33 spin-polarized electrons in a three-dimensional parabolic dot

N = 33 spin-polarized electrons have H = Σ½(pᵢ² + rᵢ²) + ΣV(rᵢⱼ) on ℝ³, in oscillator units, with V = 1/r for each of 528 pair distances r. This is Hooke's atom with ω = 1 in atomic units. E is the ground-state energy.

Bounds are rounded outwards (lower ones down, upper ones up), and the constants in the Onsager bound in the safe direction. Gaps come from the printed numbers.

Filling shells gives 1 × 1.5 + 3 × 2.5 + 6 × 3.5 + 10 × 4.5 + 13 × 5.5 = 146.5 for V = 0, of which 145 is internal. Keeping fractions x of the internal kinetic energy and y of the trap leaves 145√(xy).

Tangent: convexity in r² gives 1/r ≥ 3/(2 × 3.8) − r²/(2 × 3.8³). Over 528 pairs that uses 33 × 1/3.8³ = 0.60140 of the trap, so E ≥ 1.5 + 145√0.39860 + 792/3.8, at least 301.46.

Pairs: give them 0.1 of the kinetic energy and 0.65 of the trap, as 0.2p²/33 + 0.65r²/66 + 1/r each. Its levels are certified to be at least 0.4194 in odd states. So E ≥ 1.5 + 145√(0.9 × 0.35) + 528 × 0.4194 ≥ 304.32. Giving them everything, as Hall and Post do, yields 283.13.

Onsager: centre a countercharge 33 on the centre of mass, ρ = 0, filling a ball of radius 3.7. Its potential is at least 49.5(1 − ρ²/41.07)/3.7, and its self-energy is 653.4/3.7. Spreading each electron in a ball of radius 3.7/∛33 costs at most 0.9∛33/3.7. As field energy is positive, ΣV + 0.65150 × ½Σρᵢ² ≥ 1 × (264.891 − 25.747) up to rounding, so E ≥ 1.5 + 145√0.34850 + 239.144, at least 326.24.

From above, average the C(15, 13) determinants of least quanta at internal frequency Ω. By relative quanta q, with 1/r in units of √(Ω/2π):
q | pairs | ⟨1/r⟩ | product
1 | 174 | 4/3 | 232.000
3 | 3255/16 | 1 | 203.438
5 | 951/8 | 5/6 | 99.063
7 | 507/16 | 35/48 | 23.105
The sum is 557.606, so the energy is 1.5 + 72.5(Ω + 1/Ω) + 222.453√Ω, and Ω = 0.58 gives E ≤ 337.97.

Relative to the shift 337.97 − 146.5, the gaps are 19% for the tangent, 18% for pairs and 6.1% for Onsager, so 326.24 ≤ E ≤ 337.97.

For other N:
N | free | tangent point | tangent bound | radius | Onsager | Ω | upper
16 | 57 | 3.2 | 97.45 | 3.15 | 101.89 | 0.67 | 106.59
32 | 141 | 3.75 | 287.37 | 3.7 | 310.52 | 0.58 | 321.86
34 | 152 | 3.8 | 315.76 | 3.75 | 342.20 | 0.57 | 354.34
66 | 369 | 4.55 | 909.70 | 4.45 | 1012.67 | 0.49 | 1040.85